Ground-state phase diagram of the Ising model on the checkerboard lattice

The infinite checkerboard lattice consists of the integer points (x, y) with x + y odd, with metric R² = x² + y². Only symmetries that also keep the grid of points with x and y both even count. Each site has a spin σ = ±1, and H = Σ J σᵢσⱼ − Σ h σᵢ, counting each pair once, with couplings labelled by symmetry class.

class | R² | example | pairs per site
1 | 2 | (1,0) to (0,1) | 2
2 | 4 | (−1,0) to (1,0) | 1
2′ | 4 | (0,1) to (2,1) | 1

Bound the ground-state energy per site, E₀, for all real J₁, J₂, J₂′ and h.

With spatial averages M = ⟨σ⟩ and C = ⟨σᵢσⱼ⟩, the energy per site is E = −hM + 2J₁C₁ + J₂C₂ + J₂′C₂′. An inequality that holds in every state of a small cluster can be averaged over all the cluster's symmetry images. That makes it a linear constraint on these moments in any configuration, periodic or not. Below, a, b, c, … are the values on a cluster's sites, in order, and brackets give the classes of their pairs. A star marks the image under reversal of all spins.

On the pair a (0,1), b (2,1) [in class 2′], L₁ = ⟨(1−a)(1−b)⟩ = 1 − 2M + C₂′ ≥ 0.
On (−1,0), (1,0) [in class 2], L₂ = ⟨(1−a)(1−b)⟩ = 1 − 2M + C₂ ≥ 0.
On (1,0), (0,1) [in class 1], L₃ = ⟨(1−a)(1−b)⟩ = 1 − 2M + C₁ ≥ 0.
On the right triangle a (1,0), b (0,1), c (2,1) [ab, ac in class 1; bc in 2′], ⟨(b+c−a)²⟩ = 3 − 4C₁ + 2C₂′ ≥ 1, as the sum is odd, so L₄ = 1 − 2C₁ + C₂′ ≥ 0.
On (−1,0), (1,0), (0,1) [ac, bc in 1; ab in 2], (a+b−c)² ≥ 1 gives L₅ = 1 − 2C₁ + C₂ ≥ 0.
On the square a (1,0), b (0,1), c (2,1), d (1,2) [ab, ac, bd, cd in 1; ad, bc in 2′], ⟨(a+b+c+d−1)²⟩ = 5 − 8M + 8C₁ + 4C₂′ ≥ 1, so L₆ = 1 − 2M + 2C₁ + C₂′ ≥ 0.
On the square a (0,−1), b (−1,0), c (1,0), d (0,1) [ab, ac, bd, cd in 1; ad, bc in 2], ⟨(a+b+c+d−1)²⟩ = 5 − 8M + 8C₁ + 4C₂ ≥ 1, so L₇ = 1 − 2M + 2C₁ + C₂ ≥ 0.

These and their starred images, with the obvious 1 − C₂ ≥ 0 and 1 − C₂′ ≥ 0, enclose a polytope with 12 vertices, listed here up to reversal. As E is linear, its least value at a vertex bounds E₀ from below.

vertex | k with Lₖ = 0 | M | C₁ | C₂ | C₂′ | E
I | 1, 2, 3, 4, 5 | 1 | 1 | 1 | 1 | 2J₁ + J₂ + J₂′ − h
II | 3, 3*, 6, 6*, 7, 7* | 0 | −1 | 1 | 1 | J₂ + J₂′ − 2J₁
III | 1, 3, 6 | 1/2 | 0 | 1 | 0 | (2J₂ − h)/2
IV | 2, 3, 7 | 1/2 | 0 | 0 | 1 | (2J₂′ − h)/2
V | 1, 2, 3, 6, 7 | 1/2 | 0 | 0 | 0 | −h/2
VI | 1, 1*, 2, 2*, 4, 5, 6, 6*, 7, 7* | 0 | 0 | −1 | −1 | −J₂ − J₂′
VII | 1, 1*, 4, 6, 6* | 0 | 0 | 1 | −1 | J₂ − J₂′
VIII | 2, 2*, 5, 7, 7* | 0 | 0 | −1 | 1 | J₂′ − J₂

Periodic structures realize these:
I: σ = +1 everywhere.
II: σ = −1 only where x ≡ 0 mod 2 (2-site cell).
III: σ = −1 only where y ≡ 0 mod 4 (4-site cell).
IV: σ = −1 only where y ≡ 1 mod 4 (4-site cell).
V: σ = −1 only at (1,0), with periods (2,2), (2,−2) (4-site √2×√2 cell).
VI: σ = −1 only where x + y ≡ 1 mod 4 (4-site √2×√2 cell).
VII: σ = −1 only at (1,0), (3,0), (0,1), (0,3), with periods (4,0), (0,4) (8-site 2×2 cell).
VIII: σ = −1 only at (1,0), (0,1), (2,1), (1,2), with periods (4,0), (0,4) (8-site 2×2 cell).

As all 12 are realized, the bound is always exact. A realized vertex is a ground state wherever no adjacent vertex (in brackets) is lower, for example:
VI: 2J₁ + 2J₂ + 2J₂′ ≥ h (I), 2J₁ + 2J₂ + 2J₂′ + h ≥ 0 (I*), J₂ + J₂′ ≥ J₁ (II), 2J₂ + 2J₂′ ≥ h (V), 2J₂ + 2J₂′ + h ≥ 0 (V*), J₂ ≥ 0 (VII), J₂′ ≥ 0 (VIII).
VII: 2J₁ + 2J₂′ ≥ h (I), 2J₁ + 2J₂′ + h ≥ 0 (I*), J₂′ ≥ J₁ (II), 2J₂′ ≥ h (III), 2J₂′ + h ≥ 0 (III*), J₂ ≤ 0 (VI).
VIII: 2J₁ + 2J₂ ≥ h (I), 2J₁ + 2J₂ + h ≥ 0 (I*), J₂ ≥ J₁ (II), 2J₂ ≥ h (IV), 2J₂ + h ≥ 0 (IV*), J₂′ ≤ 0 (VI).

The last table starts from the box in which each moment has its own range, and admits the Lₖ by cluster size. It counts the region's vertices and those that a structure realizes. The searches whose results were kept took under 0.01 s, with candidate clusters and inequalities already listed.

inequalities | vertices | realized | relative volume
none | 16 | 2 | 8.73
up to 2 sites | 9 | 3 | 2.18
up to 3 sites | 9 | 6 | 1.45
up to 4 sites | 12 | 12 | 1.00